A sum of squares for the Ising model in a tilted field on an open ladder of three rungs

Each site has a spin ½ with Pauli matrices X, Y, Z, and a string is a product of these. Enclose the lowest eigenvalue E₀ of
  (a) H = −Z₁Z₂ − Z₁Z₃ − Z₂Z₄ − Z₃Z₄ − Z₃Z₅ − Z₄Z₆ − Z₅Z₆ − 5X₁ − 5X₂ − 5X₃ − 5X₄ − 5X₅ − 5X₆ − Z₁ − Z₂ − Z₃ − Z₄ − Z₅ − Z₆
  (b) H = 3Z₁Z₂ + 3Z₁Z₃ + 3Z₂Z₄ + 3Z₃Z₄ + 3Z₃Z₅ + 3Z₄Z₆ + 3Z₅Z₆ − X₁ − X₂ − X₃ − X₄ − X₅ − X₆ − 2Z₁ − 2Z₂ − 2Z₃ − 2Z₄ − 2Z₅ − 2Z₆

Bounds are rounded outwards (lower ones down, upper ones up). Unless stated otherwise, percentages come from the rounded numbers as printed.

(a) Giving each term its own lowest eigenvalue, E₀ ≥ −43. The aim is to write the energy as a constant plus squares A†A, whose means cannot be negative. H is unchanged by the site permutations (1 5)(2 6) and (1 2)(3 4)(5 6). Average the ground state over the group that these generate, and write ≃ between operators that then have equal means. Then H ≃ −2Z₁Z₂ − 4Z₁Z₃ − Z₃Z₄ − 20X₁ − 10X₃ − 4Z₁ − 2Z₃. In A†A, two strings with real coefficients leave a cross term only if they commute, and a relative factor i reverses that. Take
  A₁ = 10 − Z₁Z₂ − 2Z₂Z₄ − 10X₂ − 2Z₂
    A₁² = 209 − 20Z₁Z₂ − 40Z₂Z₄ − 200X₂ − 40Z₂ + 4Z₁Z₄ + 4Z₁ + 8Z₄ ≃ 209 − 20Z₁Z₂ − 40Z₁Z₃ − 200X₁ − 36Z₁ + 4Z₁Z₄ + 8Z₃
  A₂ = 10 − Z₃Z₄ − 10X₄ − 3Z₄
    A₂² = 210 − 20Z₃Z₄ − 200X₄ − 60Z₄ + 6Z₃ ≃ 210 − 20Z₃Z₄ − 200X₃ − 54Z₃
Let W = 2A₁² + A₂², and compare it with the energy term by term:
operator | coefficient in W | in 20H
Z₁Z₂ | 2·(−20) = −40 | −40
Z₁Z₃ | 2·(−40) = −80 | −80
Z₃Z₄ | −20 | −20
X₁ | 2·(−200) = −400 | −400
X₃ | −200 | −200
Z₁ | 2·(−36) = −72 | −80
Z₃ | 2·8 − 54 = −38 | −40
Z₁Z₄ | 2·4 = 8 | 0
1 | 2·209 + 210 = 628 | 0
So 20H ≃ W − 628 − 8Z₁ − 2Z₃ − 8Z₁Z₄. As ⟨W⟩ ≥ 0 and no string's mean exceeds 1 in size, E₀ ≥ (−628 − 8 − 2 − 8)/20 = −323/10 = −32.3.

For an upper bound, take these blocks side by side (unnormalized, with Z = 1 on ↑):
  6|↑↑⟩ + 4|↑↓⟩ + 4|↓↑⟩ + 3|↓↓⟩ on sites 1 and 2, with ⟨X₁⟩ = ⟨X₂⟩ = 72/77, ⟨Z₁⟩ = ⟨Z₂⟩ = 27/77, ⟨Z₁Z₂⟩ = 13/77
  6|↑↑⟩ + 4|↑↓⟩ + 4|↓↑⟩ + 3|↓↓⟩ on sites 3 and 4, with ⟨X₃⟩ = ⟨X₄⟩ = 72/77, ⟨Z₃⟩ = ⟨Z₄⟩ = 27/77, ⟨Z₃Z₄⟩ = 13/77
  6|↑↑⟩ + 4|↑↓⟩ + 4|↓↑⟩ + 3|↓↓⟩ on sites 5 and 6, with ⟨X₅⟩ = ⟨X₆⟩ = 72/77, ⟨Z₅⟩ = ⟨Z₆⟩ = 27/77, ⟨Z₅Z₆⟩ = 13/77
A term's mean is the product of its parts' means in the blocks. This gives ⟨H⟩ = −13/77 − (27/77)·(27/77) − (27/77)·(27/77) − 13/77 − (27/77)·(27/77) − (27/77)·(27/77) − 13/77 − 5·(72/77) − 5·(72/77) − 5·(72/77) − 5·(72/77) − 5·(72/77) − 5·(72/77) − 27/77 − 27/77 − 27/77 − 27/77 − 27/77 − 27/77 ≤ −31.1541.

Hence −32.3 ≤ E₀ ≤ −31.1541, a gap of 3.7% of the trial energy's depth below the spectrum's mean (at 0). Numerically (uncertified) E₀ ≈ −31.3440, so the lower bound has 83% of the slack. Of the unrounded lower bound's slack in the ground state, in shares rounded to add up, the squares in turn hold 16%, 11%, and the leftover terms 73%.

(b) Term by term, E₀ ≥ −39. Average as before. Then H ≃ 6Z₁Z₂ + 12Z₁Z₃ + 3Z₃Z₄ − 4X₁ − 2X₃ − 8Z₁ − 4Z₃. Take
  A₁ = 5 + 5Z₂Z₄ − X₂ − X₄ − Z₂ − Z₄
    A₁² = 54 + 52Z₂Z₄ − 10X₂ − 10X₄ − 20Z₂ − 20Z₄ + 2X₂X₄ + 2X₂Z₄ + 2Z₂X₄ ≃ 54 + 52Z₁Z₃ − 10X₁ − 10X₃ − 20Z₁ − 20Z₃ + 2X₁X₃ + 2X₁Z₃ + 2Z₁X₃
  A₂ = 6X₄ − X₆ − 6iZ₃Y₄
    A₂†A₂ = 73 − 12X₄X₆ + 72Z₃Z₄ ≃ 73 − 12X₁X₃ + 72Z₃Z₄
  A₃ = 1 − 3Z₅ − 3Z₆ + iY₆
    A₃†A₃ = 20 − 6Z₅ − 6Z₆ + 18Z₅Z₆ − 6X₆ ≃ 20 − 12Z₁ + 18Z₁Z₂ − 6X₁
Let W = 6A₁² + A₂†A₂ + 10A₃†A₃:
operator | in W | in 30H
Z₁Z₂ | 10·18 = 180 | 180
Z₁Z₃ | 6·52 = 312 | 360
Z₃Z₄ | 72 | 90
X₁ | 6·(−10) + 10·(−6) = −120 | −120
X₃ | 6·(−10) = −60 | −60
Z₁ | 6·(−20) + 10·(−12) = −240 | −240
Z₃ | 6·(−20) = −120 | −120
X₁X₃ | 6·2 − 12 = 0 | 0
X₁Z₃ | 6·2 = 12 | 0
Z₁X₃ | 6·2 = 12 | 0
1 | 6·54 + 73 + 10·20 = 597 | 0
So 30H ≃ W − 597 + 48Z₁Z₃ + 18Z₃Z₄ − 12X₁Z₃ − 12Z₁X₃. Thus E₀ ≥ (−597 − 48 − 18 − 12 − 12)/30 = −229/10 = −22.9.

For an upper bound, take these blocks side by side:
  |↑↑↑⟩ + 6|↓↑↑⟩ on sites 1, 2 and 3, with ⟨X₁⟩ = 12/37, ⟨Z₁⟩ = ⟨Z₁Z₂⟩ = ⟨Z₁Z₃⟩ = −35/37, ⟨X₂⟩ = ⟨X₃⟩ = 0, ⟨Z₂⟩ = ⟨Z₃⟩ = 1
  |↓↑↑⟩ + 6|↓↓↑⟩ on sites 4, 5 and 6, with ⟨X₄⟩ = ⟨X₆⟩ = 0, ⟨Z₄⟩ = ⟨Z₄Z₆⟩ = −1, ⟨X₅⟩ = 12/37, ⟨Z₅⟩ = ⟨Z₅Z₆⟩ = −35/37, ⟨Z₆⟩ = 1
This gives ⟨H⟩ = 3·(−35/37) + 3·(−35/37) + 3·(−1) + 3·(−1) + 3·(−35/37) + 3·(−1) + 3·(−35/37) − 12/37 − 12/37 − 2·(−35/37) − 2 − 2 − 2·(−1) − 2·(−35/37) − 2 = −785/37 ≤ −21.2162.

Hence −22.9 ≤ E₀ ≤ −21.2162, a gap of 7.9% of the trial energy's depth below the spectrum's mean (at 0). Numerically E₀ ≈ −21.4929, so the lower bound has 84% of the slack. The squares hold 4%, 4%, 34%, and the leftover terms 58%.